An infinite trigonal-prismatic (1H) layer of BeCl₂, with a cell of 5.9 bohr and model ions

The sheet has two axes of 5.9 bohr at 120°, and each cell holds Be at (0, 0, 0) and Cl at (1/3, 2/3, 2.5), (1/3, 2/3, −2.5), given as two fractions of those axes and a height z in bohr. The atoms are clamped model ions, with Z = 2, r_c = 1 for Be, and Z = 7, r_c = 0.74 for Cl. They repel as point charges, and attract an electron by −Z[erf(2r/r_c + 2) + erf(2r/r_c − 2)]/2r. Electrons, N = 16 per cell, move in all of three-dimensional space with kinetic energy p²/2 and repulsion 1/r (atomic units). Bound the ground-state energy per cell, e, in the limit of large periodic supercells.

Bounds are rounded outwards (lower ones down, upper ones up). Gaps and percentages come from the printed numbers.

From below. Replace the repulsion by erf(r/s)/r with s = 1.3, which is smaller and has a positive Fourier transform. Its energy then lies above its tangent at any reference charge (Onsager). Neutralize each ion by Gaussian clouds ∝ exp(−r²/w²), with the charges Be 2 (w = 2.5); Cl 3.7 (w = 1.6) + 3.3 (w = 1.5). The electrons become independent, and a cloud of charge q adds q erf(r/√(w² + s²))/r to its ion's potential, which makes it short-ranged:

r | 0.4 | 0.8 | 2 | 4
Be | 0.57 | 0.065 | −0.31 | −0.022
Cl | 2.2 | −1.5 | −0.57 | −0.0092

The constants per cell are −N/(s√π) = −6.944 for the electrons' self-energy, −22.266 for the clouds', and 1.442 from the leftover repulsions Σqq′ erfc(d/√(w² + w′² + s²))/d between sites at distance d. They come from these pairs, at unrounded d:

pair | d | number per cell | energy
Be–Cl | 4.225 | 6 | 1.259
Cl–Cl | 5.000 | 1 | 0.055
Be–Be | 5.900 | 3 | 0.054
Cl–Cl | 5.900 | 6 | 0.055
Be–Cl | 7.257 | 6 | 0.017
others | – | – | 0.002

Neumann walls can only lower the levels, so cut space at a centred slab of thickness 14. Outside it the potential exceeds −0.0028, so nothing there lies below the Fermi level, −0.139. Each screened ion's potential is negative from the walls on, so adding its mirror images lowers the potential inside and makes it periodic. Those bands are certified with 1979 cosine and plane waves, where a Schur complement for the others costs 0.0098, and on 100 k-points, where concavity in k costs 0.040. With both allowances they sum to at least −6.332, and the occupied ones, with all but the farthest waves' part of that complement, are:

band | parity | near k = 0 | sampled range | electrons | energy
1 | even in z | −0.867 | −0.867 to −0.825 | 2 | −1.679
2 | odd in z | −0.819 | −0.819 to −0.783 | 2 | −1.590
3 | even in z | −0.363 | −0.385 to −0.342 | 2 | −0.717
4 | even in z | −0.178 | −0.315 to −0.178 | 2 | −0.592
5 | odd in z | −0.198 | −0.315 to −0.195 | 2 | −0.539
6 | even in z | −0.178 | −0.300 to −0.178 | 2 | −0.472
7 | odd in z | −0.139 | −0.253 to −0.139 | 2 | −0.388
8 | odd in z | −0.139 | −0.171 to −0.139 | 2 | −0.315
The energies total −6.292. Concavity, the farthest waves and rounding take off another 0.040.

From above. Take Bloch orbitals that vanish on the walls (1882 waves, periodic parts frozen around each of 25 k-points). Confining the electric field to the slab can only raise its energy (Thomson), which bounds the electrostatics by an Ewald sum over mirror images, whose cores only repel. The freezing damps exchange at separation r by no more than a factor 1 − (r/14)², and what lies beyond is negative and dropped.

trial state | kinetic | ions and Hartree ≤ | exchange ≤ | e ≤ | time
unpolarized | 10.545 | −33.666 | −5.536 | −28.65 | 39 s

The lower bound depends on the clouds as follows, each with its own s. The sums list the three constants in the order above, and gaps are relative to the trial state's exchange energy.

clouds | s | constants + bands | e ≥ | gap to −28.65, over 5.536 | time
points (w = 0) | 2 | −4.514 − 28.774 + 0.061 − 4.808 | −38.04 | 170% | 5 s
Be 2 (w = 2.5); Cl 7 (w = 1.5) | 1.3 | −6.944 − 22.822 + 1.371 − 5.713 | −34.11 | 99% | 8 s
Be 2 (w = 2.5); Cl 3.7 (w = 1.6) + 3.3 (w = 1.5) | 1.3 | −6.944 − 22.266 + 1.442 − 6.332 | −34.10 | 98% | 11 s

At fixed clouds, s trades two losses, measured here in the best trial state: the dropped repulsion erfc(r/s)/r, mirror images included, and the energy of the density's fluctuations about its mean.

s | dropped repulsion | fluctuations | constants + bands | e ≥
0.59 | 0.483 | 10.2 | −15.300 − 24.949 + 1.005 − 1.658 | −40.91
0.91 | 1.16 | 5.24 | −9.920 − 23.880 + 1.151 − 2.905 | −35.56
1.3 | 2.37 | 2.82 | −6.944 − 22.266 + 1.442 − 6.332 | −34.10
1.6 | 3.56 | 1.91 | −5.642 − 20.930 + 1.773 − 9.779 | −34.58
2 | 5.41 | 1.23 | −4.514 − 19.169 + 2.410 − 14.853 | −36.13

The walls can also be moved in. The spreads are the electrons' uncertified rms z.

slab | potential outside ≥ | e ≥ (Neumann) | spread | e ≤ (Dirichlet) | spread
10 | −0.24 | −34.60 | some at the floor | −28.14 | 2.52
12 | −0.031 | −34.15 | 2.65 | −28.59 | 2.61
14 | −0.0028 | −34.10 | 2.63 | −28.65 | 2.64

So −34.10 ≤ e ≤ −28.65, a gap of 0.341 per electron. Per cell it is 98% of the trial exchange energy and 19% of the upper bound's size. Narrowing the slab to 10 costs 0.50 below and 0.51 above, and there the proved floor outside, which is not sharp, limits the Fermi level. At s = 1.3 the two losses make up 43.5% and 51.7% of the gap, and the band sum's allowances 0.9%, which leaves 3.9% for the rest.